Local energies for atoms coupled to cavities on a star with four arms

The bonds ⟨ij⟩ are 1–2, 1–3, 1–4, 1–5. N bosonic excitations hop by −Σ t(bᵢ†bⱼ + bⱼ†bᵢ). On sites 2, 3, 4 and 5 a two-level atom holds at most one, at energy δ, and elsewhere a cavity holds any number, at energy 0. Enclose the lowest eigenvalue E₀ for
  (a) N = 5; t = 3; δ = −2
  (b) N = 5; t = 1; δ = −3
  (c) N = 5; t = 1; δ = −1

Bounds are rounded outwards (lower ones down, upper ones up). Percentages come from the rounded numbers as printed.

(a) Use the symmetric wavefunction ψ of the N positions, labelled by the sites' occupations. A hop from a site with n bosons then carries a factor n. No off-diagonal element is positive, so by Perron–Frobenius some ground state is nonnegative and has every symmetry. Up to the site permutations (2 3 4 5) and (2 3), the amplitudes (with their weights) are ψ₁ on 50000 (1), ψ₂ on 41000 (20), ψ₃ on 31100 (120), ψ₄ on 21110 (240), ψ₅ on 11111 (120). The weight w counts the configurations that share an amplitude, times N!/Π nᵢ!. H is symmetric for the squared norm Σ wψ², and ⟨H⟩ = Σ wψ(Hψ)/Σ wψ². On the amplitudes, H acts as
  (Hψ)₁ = −60ψ₂
  (Hψ)₂ = −3ψ₁ − 2ψ₂ − 36ψ₃
  (Hψ)₃ = −6ψ₂ − 4ψ₃ − 18ψ₄
  (Hψ)₄ = −9ψ₃ − 6ψ₄ − 6ψ₅
  (Hψ)₅ = −12ψ₄ − 8ψ₅
The row sums are −60, −41, −28, −21, −20, so E₀ ≥ −60 (Gershgorin).

For any positive ψ, the lowest level is a weighted average of the entry-by-entry ratios Hψ/ψ, as the overlap of ψ with that nonnegative ground state shows. So the least ratio is a lower bound (Barta), while ⟨H⟩ is an upper bound. ψ = (6, 3, 2, 1, 1) gives Hψ = (−180, −96, −44, −30, −20), with ratios −30, −32, −22, −30, −20. The least gives E₀ ≥ −32, and ⟨H⟩ = (−1080 − 5760 − 10560 − 7200 − 2400)/(36 + 180 + 480 + 240 + 120) = −1125/44 ≤ −25.5681.

ψ = (13, 6, 3, 2, 2) gives Hψ = (−360, −159, −84, −51, −40), with ratios of about −27.69, −26.5, −28, −25.5, −20. The least gives E₀ ≥ −28, and ⟨H⟩ = (−4680 − 19080 − 30240 − 24480 − 9600)/(169 + 720 + 1080 + 960 + 480) ≤ −25.8374.

ψ = (85, 37, 18, 10, 7) gives Hψ = (−2220, −977, −474, −264, −176), with ratios of about −26.12, −26.41, −26.33, −26.4, −25.14. The least gives E₀ ≥ −977/37 ≥ −26.4055, and ⟨H⟩ = (−188700 − 722980 − 1023840 − 633600 − 147840)/(7225 + 27380 + 38880 + 24000 + 5880) ≤ −26.2851.

Hence −26.4055 ≤ E₀ ≤ −26.2851, a gap of 0.66% of the trial energy's depth below the best unsymmetrized configuration (at −8). Numerically (uncertified) E₀ ≈ −26.2897, so the lower bound has 96% of the slack.

(b) Now
  (Hψ)₁ = −20ψ₂
  (Hψ)₂ = −ψ₁ − 3ψ₂ − 12ψ₃
  (Hψ)₃ = −2ψ₂ − 6ψ₃ − 6ψ₄
  (Hψ)₄ = −3ψ₃ − 9ψ₄ − 2ψ₅
  (Hψ)₅ = −4ψ₄ − 12ψ₅
The row sums are −20, −16, −14, −14, −16, so E₀ ≥ −20.

ψ = (4, 3, 2, 2, 3) gives Hψ = (−60, −37, −30, −30, −44), with ratios of about −15, −12.33, −15, −15, −14.67. The least gives E₀ ≥ −15, and ⟨H⟩ = (−240 − 2220 − 7200 − 14400 − 15840)/(16 + 180 + 480 + 960 + 1080) = −1425/97 ≤ −14.6907.

ψ = (19, 14, 12, 12, 17) gives Hψ = (−280, −205, −172, −178, −252), with ratios of about −14.74, −14.64, −14.33, −14.83, −14.82. The least gives E₀ ≥ −89/6 ≥ −14.8334, and ⟨H⟩ = (−5320 − 57400 − 247680 − 512640 − 514080)/(361 + 3920 + 17280 + 34560 + 34680) ≤ −14.7258.

ψ = (75, 55, 47, 50, 73) gives Hψ = (−1100, −804, −692, −737, −1076), with ratios of about −14.67, −14.62, −14.72, −14.74, −14.74. The least gives E₀ ≥ −14.74, and ⟨H⟩ = (−82500 − 884400 − 3902880 − 8844000 − 9425760)/(5625 + 60500 + 265080 + 600000 + 639480) ≤ −14.7321.

Hence −14.74 ≤ E₀ ≤ −14.7321, a gap of 0.29% of the trial energy's depth below the best unsymmetrized configuration (at −12). Numerically E₀ ≈ −14.73223, so the lower bound has 98% of the slack.

(c) Now
  (Hψ)₁ = −20ψ₂
  (Hψ)₂ = −ψ₁ − ψ₂ − 12ψ₃
  (Hψ)₃ = −2ψ₂ − 2ψ₃ − 6ψ₄
  (Hψ)₄ = −3ψ₃ − 3ψ₄ − 2ψ₅
  (Hψ)₅ = −4ψ₄ − 4ψ₅
The row sums are −20, −14, −10, −8, −8, so E₀ ≥ −20.

ψ = (6, 3, 2, 1, 1) gives Hψ = (−60, −33, −16, −11, −8), with ratios −10, −11, −8, −11, −8. The least gives E₀ ≥ −11, and ⟨H⟩ = (−360 − 1980 − 3840 − 2640 − 960)/(36 + 180 + 480 + 240 + 120) = −815/88 ≤ −9.2613.

ψ = (12, 6, 3, 2, 2) gives Hψ = (−120, −54, −30, −19, −16), with ratios −10, −9, −10, −9.5, −8. The least gives E₀ ≥ −10, and ⟨H⟩ = (−1440 − 6480 − 10800 − 9120 − 3840)/(144 + 720 + 1080 + 960 + 480) = −440/47 ≤ −9.3617.

ψ = (72, 34, 18, 11, 8) gives Hψ = (−680, −322, −170, −103, −76), with ratios of about −9.44, −9.47, −9.44, −9.36, −9.5. The least gives E₀ ≥ −19/2 = −9.5, and ⟨H⟩ = (−48960 − 218960 − 367200 − 271920 − 72960)/(5184 + 23120 + 38880 + 29040 + 7680) ≤ −9.4317.

Hence −9.5 ≤ E₀ ≤ −9.4317, a gap of 1.3% of the trial energy's depth below the best unsymmetrized configuration (at −4). Numerically E₀ ≈ −9.4320, so the lower bound has over 99% of the slack.